Shifting the density of five strictly correlated dipoles on 9 sites of a triangular lattice

A finite lattice model has five dipoles, at most one per site. Along two unit vectors at 60°, the sites are A (1,0), B (2,0), C (1,1), D (0,2), E (8,0), F (6,1), G (7,1), H (8,1), J (6,2):

  A B           E
   C         F G H
  D           J

The dipolar pair energy 400/r³ is rounded to w = 400, 77, 50, 4, 3, 3, 2, 2, 2, 1, 1, 1, 1 at squared distances r² = 1, 3, 4, 21, 25, 28, 31, 36, 39, 43, 49, 52, 57. For 0 ≤ x ≤ 0.8 the mean occupations are ρ = A 1 − x, B 1 − x, C 1 − x, D 0.9, E 0.1 + x, F 0.4, G 0.2 + x, H 0.1 + x, J 0.3. A plan is a mixture of configurations (lists of occupied sites) with these means, and V(x) is the least mean repulsion of any plan.

The pair energies are
    B   C   D E  F   G   H   J
A 400 400  77 1  2   1   1   2
B     400  50 2  4   2   1   3
C         400 1  3   2   1   2
D             1  2   1   1   2
E               77 400 400  50
F                  400  50 400
G                      400 400
H                           77

Lower bounds. For a potential u on the sites, let c be the least of repulsion minus summed u over the 126 configurations. Averaging over a plan gives V(x) ≥ c + Σ u_i ρ_i(x), a line of slope u_E + u_G + u_H − u_A − u_B − u_C. Each u below is optimal at the stated x, and a configuration that attains c is in brackets.
1. At x = 0, u = (826, 801, 1150, 476, 1, 7, 2, 0, 5) has c = 1732 − 3254 = −1522 (ABCDE) and Σuρ = 3210.2 − 2774x, so V ≥ 1688.2 − 2774x.
2. At x = 0.8, u = (25, 0, 349, 348, 822, 474, 1146, 822, 474) has c = 1283 − 3163 = −1880 (ADEGH) and Σuρ = 1412.6 + 2416x, so V ≥ −467.4 + 2416x.
3. Lines 1 and 2 cross at x ≈ 0.42, where u = (26, 1, 350, 25, 24, 2, 348, 23, 0) has c = 935 − 424 = 511 (ABDEG) and Σuρ = 474.6 + 18x, so V ≥ 985.6 + 18x.
4. Lines 1 and 3 cross at x ≈ 0.25, where u = (475, 450, 799, 125, 1, 5, 351, 0, 3) has c = 1733 − 2200 = −467 (ABCDG) and Σuρ = 1909.7 − 1372x, so V ≥ 1442.7 − 1372x.
5. Lines 2 and 3 cross at x ≈ 0.61, where u = (24, 0, 348, 24, 348, 1, 671, 347, 0) has c = 935 − 1067 = −132 (ABDEG) and Σuρ = 597.7 + 994x, so V ≥ 465.7 + 994x.
6. Lines 1 and 4 cross at x ≈ 0.18, where u = (826, 801, 1150, 476, 2, 356, 351, 0, 353) has c = 1738 − 3609 = −1871 (ABCDF) and Σuρ = 3524.1 − 2424x, so V ≥ 1653.1 − 2424x.
7. Lines 3 and 4 cross at x ≈ 0.33, where u = (378, 353, 702, 28, 1, 5, 351, 0, 3) has c = 1609 − 1785 = −176 (ABCEG) and Σuρ = 1531.4 − 1081x, so V ≥ 1355.4 − 1081x.
8. Lines 3 and 5 cross at x ≈ 0.53, where u = (24, 0, 348, 24, 25, 1, 348, 24, 0) has c = 935 − 421 = 514 (ABDEG) and Σuρ = 468.5 + 25x, so V ≥ 982.5 + 25x.
9. Lines 2 and 5 cross at x ≈ 0.66, where u = (25, 0, 349, 25, 500, 152, 823, 498, 150) has c = 936 − 1524 = −588 (ACEFH) and Σuρ = 766.7 + 1447x, so V ≥ 178.7 + 1447x.
10. Lines 1 and 6 cross at x ≈ 0.10, where u = (826, 801, 1150, 476, 1, 355, 350, 0, 353) has c = 1738 − 3608 = −1870 (ABCDF) and Σuρ = 3523.4 − 2426x, so V ≥ 1653.4 − 2426x.
11. Lines 3 and 7 cross at x ≈ 0.34, where u = (29, 4, 353, 28, 1, 5, 351, 0, 3) has c = 935 − 413 = 522 (ABDEG) and Σuρ = 484.4 − 34x, so V ≥ 1006.4 − 34x.
12. Lines 3 and 8 cross at x ≈ 0.44, where u = (25, 0, 349, 25, 25, 1, 348, 24, 0) has c = 935 − 423 = 512 (ABDEG) and Σuρ = 471.4 + 23x, so V ≥ 983.4 + 23x.
13. Lines 5 and 9 cross at x ≈ 0.63, where u = (24, 0, 348, 24, 497, 150, 820, 496, 149) has c = 936 − 1515 = −579 (ACEFH) and Σuρ = 761.6 + 1441x, so V ≥ 182.6 + 1441x.
14. Lines 2 and 9 cross at x ≈ 0.67, where u = (25, 0, 349, 347, 822, 474, 1145, 820, 472) has c = 612 − 2488 = −1876 (ADEFH) and Σuρ = 1410.7 + 2413x, so V ≥ −465.3 + 2413x.

Upper bounds. At both ends, and wherever the highest line changes, a plan attains it:
x = 0: 0.4 ABCDF + 0.2 ABCDG + 0.2 ABCDJ + 0.1 ABCDH + 0.1 ABCEJ costs 0.4·1738 + 0.2·1733 + 0.2·1736 + 0.1·1731 + 0.1·1261 = 1688.2.
Lines 1 and 10, x = 34.8/348 = 0.1: 0.3 ABCDG + 0.2 ABCDF + 0.1 ABCDJ + 0.1 ABCEJ + 0.1 ABDFH + 0.1 ACDFH + 0.1 BCDEJ costs 0.3·1733 + 0.2·1738 + 0.1·1736 + 0.1·1261 + 0.1·588 + 0.1·937 + 0.1·911 = 1410.8.
Lines 10 and 6, x = 0.3/2 = 0.15: 0.35 ABCDG + 0.15 ABDFH + 0.15 BCDEJ + 0.1 ABCDF + 0.1 ABCEJ + 0.1 ACDFH + 0.05 ACDFJ costs 0.35·1733 + 0.15·588 + 0.15·911 + 0.1·1738 + 0.1·1261 + 0.1·937 + 0.05·1290 = 1289.5.
Lines 6 and 4, x = 210.4/1052 = 0.2: 0.3 ABCDG + 0.2 ABDFH + 0.2 BCDEJ + 0.1 ABCEJ + 0.1 ACDFG + 0.1 ACDFH costs 0.3·1733 + 0.2·588 + 0.2·911 + 0.1·1261 + 0.1·1288 + 0.1·937 = 1168.3.
Lines 4 and 7, x = 87.3/291 = 0.3: 0.2 ABDGH + 0.2 ACDFG + 0.2 BCDEJ + 0.1 ABCEJ + 0.1 ABDEG + 0.1 ACDFH + 0.1 BCDFH costs 0.2·934 + 0.2·1288 + 0.2·911 + 0.1·1261 + 0.1·935 + 0.1·937 + 0.1·912 = 1031.1.
Lines 7 and 11, x = 349/1047 = 1/3: 0.2 BCDEJ + 1/6 ABDGH + 2/15 ABDEG + 2/15 ACDFG + 2/15 BCDFH + 0.1 ACDFH + 0.1 ACEGJ + 1/30 ABDFH costs 0.2·911 + (1/6)·934 + (2/15)·935 + (2/15)·1288 + (2/15)·912 + 0.1·937 + 0.1·1259 + (1/30)·588 = 14926/15.
Lines 11 and 3, x = 20.8/52 = 0.4: 0.2 ABDEG + 0.2 ADFGH + 0.2 BCDEJ + 0.1 ACDFH + 0.1 ACEGJ + 0.1 BCDFH + 0.1 BCDGH costs 0.2·935 + 0.2·935 + 0.2·911 + 0.1·937 + 0.1·1259 + 0.1·912 + 0.1·1258 = 992.8.
Lines 3 and 12, x = 2.2/5 = 0.44: 0.32 ADFGH + 0.28 BCDEJ + 0.14 BCDGH + 0.12 ABDEG + 0.08 ACEFH + 0.02 ACDEG + 0.02 ACEGJ + 0.02 BCDEG costs 0.32·935 + 0.28·911 + 0.14·1258 + 0.12·935 + 0.08·936 + 0.02·1284 + 0.02·1259 + 0.02·1259 = 993.52.
Lines 12 and 8, x = 0.9/2 = 0.45: 0.3 ADFGH + 0.25 BCDEJ + 0.15 ABDEG + 0.15 BCDGH + 0.1 ACEFH + 0.05 CDEGJ costs 0.3·935 + 0.25·911 + 0.15·935 + 0.15·1258 + 0.1·936 + 0.05·1259 = 993.75.
Lines 8 and 5, x = 516.8/969 = 8/15: 13/60 ADFGH + 13/60 CDEGJ + 0.15 ABDEG + 0.15 BCDGH + 0.1 ACEFH + 1/12 BDEFH + 1/12 BDEHJ costs (13/60)·935 + (13/60)·1259 + 0.15·935 + 0.15·1258 + 0.1·936 + (1/12)·588 + (1/12)·587 = 5975/6.
Lines 5 and 13, x = 283.1/447 = 19/30: 0.3 BDEGH + 4/15 ADFGH + 4/15 CDEGJ + 0.1 ACEFH + 1/30 BDEFH + 1/30 BDEHJ costs 0.3·1258 + (4/15)·935 + (4/15)·1259 + 0.1·936 + (1/30)·588 + (1/30)·587 = 32857/30.
Lines 13 and 9, x = 3.9/6 = 0.65: 0.35 BDEGH + 0.25 ADFGH + 0.25 CDEGJ + 0.05 ACEFH + 0.05 ADEFH + 0.05 CEFHJ costs 0.35·1258 + 0.25·935 + 0.25·1259 + 0.05·936 + 0.05·612 + 0.05·1061 = 1119.25.
Lines 9 and 14, x = 644/966 = 2/3: 1/3 BDEGH + 7/30 ADFGH + 0.2 CDEGJ + 1/15 ADEFH + 1/15 CEFHJ + 1/30 ADEGJ + 1/30 CDEGH + 1/30 CEFGH costs (1/3)·1258 + (7/30)·935 + 0.2·1259 + (1/15)·612 + (1/15)·1061 + (1/30)·935 + (1/30)·1607 + (1/30)·1734 = 34301/30.
Lines 14 and 2, x = 2.1/3 = 0.7: 0.3 BDEGH + 0.2 ADFGH + 0.1 ADEGJ + 0.1 CDEGH + 0.1 CDEGJ + 0.1 CEFHJ + 0.1 DEFGH costs 0.3·1258 + 0.2·935 + 0.1·935 + 0.1·1607 + 0.1·1259 + 0.1·1061 + 0.1·1732 = 1223.8.
x = 0.8: 0.3 DEFGH + 0.2 BDEGH + 0.1 ADEGJ + 0.1 ADFGH + 0.1 CDEGH + 0.1 CEGHJ + 0.1 DEGHJ costs 0.3·1732 + 0.2·1258 + 0.1·935 + 0.1·935 + 0.1·1607 + 0.1·1733 + 0.1·1732 = 1465.4.
Mixing neighbouring plans attains it in between, so V is exact throughout. Its greatest sag below its end-to-end chord is 600.3, and relative to that the largest gap was 76% with 2 lines, 18% with 3, 12% with 4, 4.4% with 5, 1.7% with 6 to 8, 0.55% with 9 or 10 and 0.017% with 11 to 13.

At a kink two potentials are optimal, so their difference stops a combination of counts n from fluctuating:
x | slope | in every optimal plan
0.1 | −2774 → −2426 | n(FGJ) = 1
0.15 | −2426 → −2424 | n(EFG) = 1
0.2 | −2424 → −1372 | 351n(GH) + 350n(E) + n(J) = 351, and also n(EGH) = 1
0.3 | −1372 → −1081 | n(ABCD) = 3
1/3 | −1081 → −34 | n(ABC) = 2
0.4 | −34 → 18 | n(EH) = 1
0.44 | 18 → 23 | 2n(EH) + n(DGJ) = 4
0.45 | 23 → 25 | n(ACD) = 2
8/15 | 25 → 994 | n(EGH) = 2
19/30 | 994 → 1441 | n(ABCD) = 2
0.65 | 1441 → 1447 | 2n(EG) + n(FH) − n(B) = 4, and also n(EFG) = 2
2/3 | 1447 → 2413 | n(ABC) = 1
0.7 | 2413 → 2416 | 2n(HJ) + n(DG) = 4
For any bias b between −2424 and −1372, V(x) − bx is least at x = 0.2.